A gap from dropping squares of the density: one S–H σ bond and one lone pair of [Cl···H···SH]⁻ with H1 1.98 Å from Cl and 1.37 Å from S

The reacting complex [Cl···H···SH]⁻, with H1 1.98 Å from Cl and 1.37 Å from S, in a straight line. We keep 4 electrons in 3 localized RHF/def2-SVP orbitals, and freeze the other 32. Filled in the mean field: 1 = σ(H1–S), 2 = p(Cl). Empty: 3 = σ*(H1–S).
H = Σ h_pq E_pq + ½ Σ (pq|rs) (E_pq E_rs − δ_qr E_ps), where E_pq = a†_p↑ a_q↑ + a†_p↓ a_q↓. It is defined by these rounded integrals, in millihartree, with h_pq = h_qp and (pq|rs) = (qp|rs) = (rs|pq). Any others are small, and are set to zero.
h11 = −1599, h22 = −1120, h33 = −859, h12 = −87, h13 = −133, h23 = −55
(11|11) = 630, (11|22) = 238, (11|33) = 538, (22|22) = 495, (22|33) = 283, (33|33) = 541
(12|12) = 7, (13|13) = 123, (23|23) = 35
(11|12) = 6, (11|13) = 30, (11|23) = 69, (22|12) = 9, (22|13) = 54, (22|23) = −57, (33|12) = 20, (33|13) = 82, (33|23) = 61
(12|13) = 26, (12|23) = 6, (13|23) = 10

The aim is a proved window on the lowest singlet level, with a gap that comes from an operator below H whose levels can be written down. The exact low levels and their states were computed first, by diagonalization. No proof relies on them, but they were used to pose the problem, and help to choose where to start, which bounds to try or keep and when to stop. A ket such as |2ud⟩ is the normalized, spin-adapted configuration with those occupations n1, n2, …, where u and d are single electrons that raise and lower the running spin by ½ (Condon–Shortley phases, creators in orbital order). Numbers are shown rounded, so 0.00 need not be exactly zero, and bounds are rounded outwards. Any number whose inputs aren't all shown comes from unrounded values, and a list of the lowest or largest may stop within a tie.

Setting up
E₁ ≤ E₂ ≤ … are the levels of H on the 6 singlet configurations of 4 electrons.
Measure energies from ⟨220|H|220⟩ = 2h11 + 2h22 + (11|11) + (22|22) + 4(11|22) − 2(12|12) = −2·1599 − 2·1120 + 630 + 495 + 4·238 − 2·7 = −3375. The mean field of |220⟩, F_pq = h_pq + Σ_r n_r [(pq|rr) − ½(pr|rq)], has F11 = −500, F22 = −156, F33 = 625 and F12 = −72, with the rest at most 1 in size.
The diagonal energies:
  |220⟩ at 0
  ⟨2ud|H|2ud⟩ = F33 − F22 − (22|33) + 2(23|23) = 625 + 156 − 283 + 2·35 = 568 (p(Cl) → σ*)
  ⟨u2d|H|u2d⟩ = F33 − F11 − (11|33) + 2(13|13) = 625 + 500 − 538 + 2·123 = 833 (σ → σ*)
  ⟨ud2|H|ud2⟩ = 2F33 − F11 − F22 + (33|33) + (11|22) − 2(11|33) − 2(22|33) + (12|12) + (13|13) + (23|23) = 2·625 + 500 + 156 + 541 + 238 − 2·538 − 2·283 + 7 + 123 + 35 = 1208 (σ p(Cl) → σ*²)
  |022⟩ at 1515, |202⟩ at 1536

A trial state for E₁
Let ψ be the normalized lowest state in a trial space of selected configurations, with the mean μ (an upper bound), the residual r = (H − μ)ψ and the variance σ² = |r|². Select |220⟩. Then μ = 0.0 and σ² = 16600. Adding a configuration f, with residual r and Δ = H_ff − μ, should lower μ by the second-order gain √(Δ²/4 + r²) − Δ/2 ≈ r²/Δ. Each addition cancels its share of σ², but brings new residuals.
Candidates to add:
  |202⟩: r = 35, Δ = 1536, gain 0.80, share 7%
  |022⟩ (σ² → σ*²): r = 123, Δ = 1515, gain 9.9, share 91%
Add |022⟩, the best one of these for μ. Then μ = −9.9 and σ² = 1310. Instead, |202⟩ gives μ = −0.8, σ² = 15300. If the first level is E and the second is at least β > μ, then ⟨(H − E)(H − β)⟩ ≥ 0 gives Temple's bound E ≥ μ − σ²/(β − μ), whose last term is the loss.

Dropping every square
For any occupations ν, put ρ_pp = n_p − ν_p and, for p < q, ρ_pq = E_pq + E_qp. With a and b running over these pairs, H = c + Σ u_a ρ_a + W, where W = ½ Σ (a|b) ρ_a ρ_b and u_pq = h_pq + Σ_r [ν_r (pq|rr) − ½(pr|rq)]. Any part of W with a positive definite matrix is a sum of squares and can be dropped, as in Onsager's argument.
Take ν from |220⟩, so that u_pq = F_pq + ½ Σ_r (ν_r − 1)(pr|rq):
  u11 = −500 + ½(630 + 7 − 123) = −243
  u22 = −156 + ½(7 + 495 − 35) = 77.5
  u33 = 625 + ½(123 + 35 − 541) = 433.5
  u13 = −1 + ½(30 + 6 − 82) = −24
  u23 = 0 + ½(26 − 57 − 61) = −46
  u12 = −69.5
There W has the mean ½ Σ (pq|pq)⟨ρ_pq²⟩ = 123 + 35 = 158, so c = −158. The rounded matrix (a|b) is positive definite, by an exact check, once 0.5 is added to each (pq|pq) with p < q. As ρ_pq² ≤ 4, this shows that W ≥ −½·0.5·4·3 = −3. That leaves the one-electron operator 170 + Σ u_pq E_pq. Rotating the orbitals to diagonalize u turns its diagonal into −259.0, 87.3 and 439.7. The lowest fillings in this sector:
  220, one singlet: 170 − 2·259.0 + 2·87.3 = −173.4
  211, one singlet: −173.4 − 87.3 + 439.7 = 179.0
  121, one singlet: −173.4 + 259.0 + 439.7 = 525.3
So E₁ ≥ −174 and E₂ ≥ 179. With β = 179, E₁ ≥ −9.9 − 1310/189 = −16.9.

Keeping the Coulomb terms
For a diagonal bound, keep back C = ½κ Σ (pp|qq) ρ_pp ρ_qq − ½η Σ ρ_pp² from W, and borrow ½ε ρ_pq² for each p < q, with ε large enough that the rest is positive definite given Σ ρ_pp = 0. Since ρ_pq is at most m = 2 − |n_p + n_q − 2| in size, H is at least the diagonal B = c + Σ u_pp ρ_pp + C − Σ |u_pq| m − ½ε Σ m². Scan 21 pairs of κ and η. With β for level 2 of B, these rows have the best pair and some others:
  κ = 0 and η = 0: ε = 0, β = 12.5
  κ = 0.5 and η = 5: ε = 22.5, β = 57.5
  κ = 0.5 and η = 10: ε = 20, β = 60
  κ = 0.5 and η = 20: ε = 17, β = 59
  κ = 0.5 and η = 40: ε = 12, β = 54
  κ = 0.8 and η = 10: ε = 90, β = −79.5
  κ = 1 and η = 10: ε = 961.5, β = −2688
With κ = 0.5 and η = 10, an exact check allows ε = 20, and B is lowest in this sector for these occupations:
  220, one singlet: −158 + 0 + 0 − 140 − 80 = −378
  211, one singlet: −158 + 356 + 107.5 − 185.5 − 60 = 60
  121, one singlet: −158 + 676.5 + 13.75 − 163.5 − 60 = 308.75
So E₁ ≥ −378 and E₂ ≥ 60. With β = 60, E₁ ≥ −9.92 − 1313/69.9 = −28.8.
Keeping squares within bonds was also tried, and gives β = 117 (computed), so it isn't used. Treating the lowest few configurations exactly was also tried, and gives β = 515 in the best try (computed), but the simpler bounds above are kept.

Improving the trial state for E₁
Candidates to add:
  |202⟩ (p(Cl)² → σ*²): r = 0.997·35 − 0.080·7 = 34.3, Δ = 1546, gain 0.76, share 90%
  |u2d⟩: r = −0.0804·72.1 − 0.997·1.414 = −7.21, Δ = 843, gain 0.062, share 4%
  |ud2⟩: r = −0.997·14.1 + 0.080·68 = −8.6, Δ = 1218, gain 0.061, share 6%
Add |202⟩, the best one of these for the window. Then μ = −10.68 and σ² = 99.3. So E₁ ≥ −10.68 − 99.3/190 = −11.21. Instead, |u2d⟩ gives μ = −9.98, σ² = 1255, E₁ ≥ −16.63; |ud2⟩ gives μ = −9.98, σ² = 1200, E₁ ≥ −16.33. From here, aim for a window of at most 0.5 on E₁.
Candidates to add:
  |u2d⟩: r = −7.0, Δ = 844, gain 0.058, share 49%
  |ud2⟩: r = −7.05, Δ = 1219, gain 0.041, share 50%
Add |u2d⟩, the best one of these for the window. Then μ = −10.741 and σ² = 45.4. So E₁ ≥ −10.7414 − 45.4/190 = −10.981. Instead, |ud2⟩ gives μ = −10.7239, σ² = 46.87, E₁ ≥ −10.971.

Result
The states that were shown but not kept give E₁ ≥ −10.971. So E₁ lies in [−10.971, −10.741], a window of 0.23. Diagonalization gives E₁ = −10.7790 and E₂ = 520 (computed).
Temple's loss with each β, for the states with σ² = 1313 and 45.4:
  no squares kept, β = 179: 6.95 and 0.24
  Coulomb terms, β = 60: 19 and 0.64
  the exact E₂, β = 520: 2.5 and 0.086

A second case: 6 electrons in 5 orbitals of [Cl···H···SH]⁻ with H1 1.39 Å from Cl and 1.72 Å from S

The reacting complex [Cl···H···SH]⁻, with H1 1.39 Å from Cl and 1.72 Å from S, in a straight line. Bond lengths in Å: S–H4 1.33. We keep 6 electrons in 5 localized RHF/def2-SVP orbitals, and freeze the other 30. Filled in the mean field: 1 = σ(S–H4), 2 = σ(H1–S), 3 = p(S). Empty: 4 = σ*(S–H4), 5 = σ*(Cl–H1–S).
Now H has these integrals:
h11 = −2541, h22 = −2292, h33 = −2102, h44 = −1793, h55 = −1156, h12 = −159, h14 = −176, h15 = −44, h24 = −81, h25 = −258, h45 = −9
(11|11) = 625, (11|22) = 368, (11|33) = 386, (11|44) = 540, (11|55) = 263, (22|22) = 528, (22|33) = 405, (22|44) = 372, (22|55) = 406, (33|33) = 459, (33|44) = 384, (33|55) = 284, (44|44) = 520, (44|55) = 264, (55|55) = 549
(12|12) = 20, (13|13) = 25, (14|14) = 128, (15|15) = 6, (23|23) = 35, (24|24) = 23, (25|25) = 74, (34|34) = 21, (35|35) = 8, (45|45) = 6
(11|12) = 22, (11|14) = −50, (11|15) = 11, (11|24) = 29, (11|25) = 58, (11|45) = 10, (22|12) = 24, (22|14) = 65, (22|15) = 13, (22|24) = 19, (22|25) = 34, (22|45) = 6, (33|12) = 10, (33|14) = 66, (33|15) = 5, (33|24) = 8, (33|25) = 66, (33|45) = 2, (44|12) = 12, (44|14) = −45, (44|15) = 7, (44|24) = 18, (44|25) = 60, (44|45) = 5, (55|12) = 14, (55|14) = 34, (55|15) = 12, (55|24) = 10, (55|25) = −85, (55|45) = 3
(12|14) = 4, (12|15) = 10, (12|24) = 18, (12|25) = 1, (12|45) = 9, (13|23) = 10, (13|34) = 19, (13|35) = 4, (14|15) = 2, (14|24) = −4, (14|25) = 21, (14|45) = −1, (15|24) = 9, (15|25) = −1, (15|45) = 5, (23|34) = 8, (23|35) = 14, (24|25) = 1, (24|45) = 11, (34|35) = 3

The aim is a proved window on the lowest singlet level of one symmetry, with a gap that comes from an operator below H whose levels can be written down. Again the exact levels and states were used to pose the problem, and help to choose the symmetry, where to start, which bounds to try or keep and when to stop.

Setting up
Every term of H conserves the parity of n3. E₁ ≤ E₂ ≤ … are the levels of H on the 30 singlet configurations of 6 electrons with n3 even.
Measure energies from ⟨22200|H|22200⟩ = 2h11 + 2h22 + 2h33 + (11|11) + (22|22) + (33|33) + 4(11|22) + 4(11|33) + 4(22|33) − 2(12|12) − 2(13|13) − 2(23|23) = −2·2541 − 2·2292 − 2·2102 + 625 + 528 + 459 + 4·368 + 4·386 + 4·405 − 2·20 − 2·25 − 2·35 = −7782. The mean field of |22200⟩ has F11 = −453, F22 = −273, F33 = −121, F44 = 627, F55 = 662, F12 = −103 and F45 = 21, with the rest at most 2 in size.
The lowest diagonal energies:
  |22200⟩ at 0
  ⟨2u2d0|H|2u2d0⟩ = F44 − F22 − (22|44) + 2(24|24) = 627 + 273 − 372 + 2·23 = 574 (σ(H1–S) → σ*(S–H4))
  ⟨2u20d|H|2u20d⟩ = F55 − F22 − (22|55) + 2(25|25) = 662 + 273 − 406 + 2·74 = 677 (σ(H1–S) → σ*(Cl–H1–S))
  ⟨u22d0|H|u22d0⟩ = F44 − F11 − (11|44) + 2(14|14) = 627 + 453 − 540 + 2·128 = 796 (σ(S–H4) → σ*(S–H4))
  |u220d⟩ at 864, |220ud⟩ at 953

A trial state for E₁
Select |22200⟩. Then μ = 0.0 and σ² = 24300.
Candidates to add:
  |20202⟩ (σ(H1–S)² → σ*(Cl–H1–S)²): r = 74, Δ = 1471, gain 3.7, share 23%
  |ud2ud⟩: r = −30, Δ = 1207.5, gain 0.74, share 4%
  |02220⟩ (σ(S–H4)² → σ*(S–H4)²): r = 128, Δ = 1401, gain 12, share 67%
Add |20202⟩ and |02220⟩, the best two of these for μ. Then μ = −15.25 and σ² = 2620.

Dropping every square
Take ν from |22200⟩, so that u_pq = F_pq + ½ Σ_r (ν_r − 1)(pr|rq):
  u11 = −453 + ½(625 + 20 + 25 − 128 − 6) = −185
  u22 = −273 + ½(20 + 528 + 35 − 23 − 74) = −30
  u33 = −121 + ½(25 + 35 + 459 − 21 − 8) = 124
  u44 = 627 + ½(128 + 23 + 21 − 520 − 6) = 450
  u55 = 662 + ½(6 + 74 + 8 − 6 − 549) = 428.5
  u12 = −103 + ½(22 + 24 + 10 + 4 + 1) = −72.5
  u25 = 0 + ½(10 + 34 + 14 − 11 + 85) = 66
  u14 = 12.5, u15 = 0.5, u24 = 6.5, u45 = 20
There W has the mean ½ Σ (pq|pq)⟨ρ_pq²⟩ = 128 + 6 + 23 + 74 + 21 + 8 = 260, so c = −260. The matrix (a|b) is positive definite, by an exact check, so W ≥ 0. That leaves the one-electron operator −78 + Σ u_pq E_pq. Rotating the orbitals within each symmetry to diagonalize u turns its diagonal into −214.9, −9.9, 124.0, 465.5 and 422.7. The lowest fillings in this sector:
  22200, one singlet: −78 − 2·214.86 − 2·9.9 + 2·124.0 = −279.5
  21201, one singlet: −279.5 + 9.9 + 422.7 = 153.1
  21210, one singlet: −279.5 + 9.9 + 465.5 = 195.9
So E₁ ≥ −280 and E₂ ≥ 153. With β = 153, E₁ ≥ −15.25 − 2620/168 = −30.9.

Keeping the Coulomb terms
Scan 21 pairs of κ and η. With β for level 2 of B, these rows have the best pair and some others:
  κ = 0 and η = 0: ε = 0, β = −58
  κ = 0.5 and η = 0: ε = 46, β = −406
  κ = 0.8 and η = 0: ε = 241, β = −2767
  κ = 1 and η = 5: ε = 3710.5, β = −51317.5
  κ = 1 and η = 10: ε = 1819.5, β = −24853.5
  κ = 1 and η = 20: ε = 874.5, β = −11643.5
  κ = 1 and η = 40: ε = 402, β = −5068.5
With κ = 0 and η = 0, an exact check allows ε = 0, and B is lowest in this sector for these occupations:
  22200, one singlet: −260 + 0 + 0 − 171 + 0 = −431
  21201, one singlet: −260 + 458.5 + 0 − 256.5 + 0 = −58
  21210, one singlet: −260 + 480 + 0 − 185 + 0 = 35
So E₁ ≥ −431 and E₂ ≥ −58. With β = −58, which isn't above μ, there's no bound yet.
Keeping squares within bonds was also tried, and gives β = 60 (computed), so it isn't used. Treating the lowest few configurations exactly was also tried, and gives β = 256 in the best try (computed), but the simpler bounds above are kept.

Improving the trial state for E₁
Candidates to add:
  |22020⟩ (p(S)² → σ*(S–H4)²): r = 0.995·21 − 0.090·25 = 18.6, Δ = 996, gain 0.35, share 13%
  |2u20d⟩: r = 0.0495·168 = 8.3, Δ = 692, gain 0.10, share 3%
  |20220⟩ (σ(H1–S)² → σ*(S–H4)²): r = 0.995·23 − 0.090·20 − 0.050·6 = 20.8, Δ = 1421, gain 0.30, share 16.5%
  |ud220⟩ (σ(S–H4) σ(H1–S) → σ*(S–H4)²): r = 0.090·137 + 0.995·5.7 = 18, Δ = 1230, gain 0.26, share 12%
  |uu2dd⟩ (σ(S–H4) σ(H1–S) → σ*(S–H4) σ*(Cl–H1–S)): r = −0.995·20.8 + 0.090·36.4 + 0.050·36 = −15.6, Δ = 1402, gain 0.17, share 9%
  |ud2ud⟩: r = −0.995·30 + 0.090·3 + 0.050·3 = −29.4, Δ = 1223, gain 0.71, share 33%
  |00222⟩: r = −0.090·74 − 0.050·128 = −13, Δ = 2881, gain 0.059, share 6%
Add all but |2u20d⟩ and |uu2dd⟩, the best five of these for the window. Then μ = −17.02 and σ² = 429. So E₁ ≥ −17.016 − 429/170 = −19.54. Choosing by gain gives μ = −17.06, σ² = 491, E₁ ≥ −19.95. From here, aim for a window of at most 0.2 on E₁.
The largest |r| are 12 on |uu2dd⟩, 8.9 on |2u20d⟩ and 8.5 on |ud202⟩. Totals above each cut:
  above 5: five configurations, gain 0.30, share 85%
  above 3: eight configurations, gain 0.33, share 96%
  above 1: 14 configurations, gain 0.34, share 99.7%
  above 0.3: 21 configurations, gain 0.34, share 99.991%
This step's goal is to bring the window on E₁ below 0.18. Of the cuts on |r| that were tried (10, 5, 3 and 1), take the highest that meets the goal. Add all above 3, and then any whose new residuals are above it, which takes the trial space from eight to 17 configurations. Then μ = −17.385 and σ² = 25.5. So E₁ ≥ −17.385 − 25.5/170 = −17.535.

Result
So E₁ lies in [−17.535, −17.385], a window of 0.15. Diagonalization gives E₁ = −17.4014 and E₂ = 521 (computed).
Temple's loss with each β, for the states with σ² = 2620 and 25.5:
  no squares kept, β = 153: 16 and 0.15
  Coulomb terms, β = −58: no bound
  the exact E₂, β = 521: 4.9 and 0.047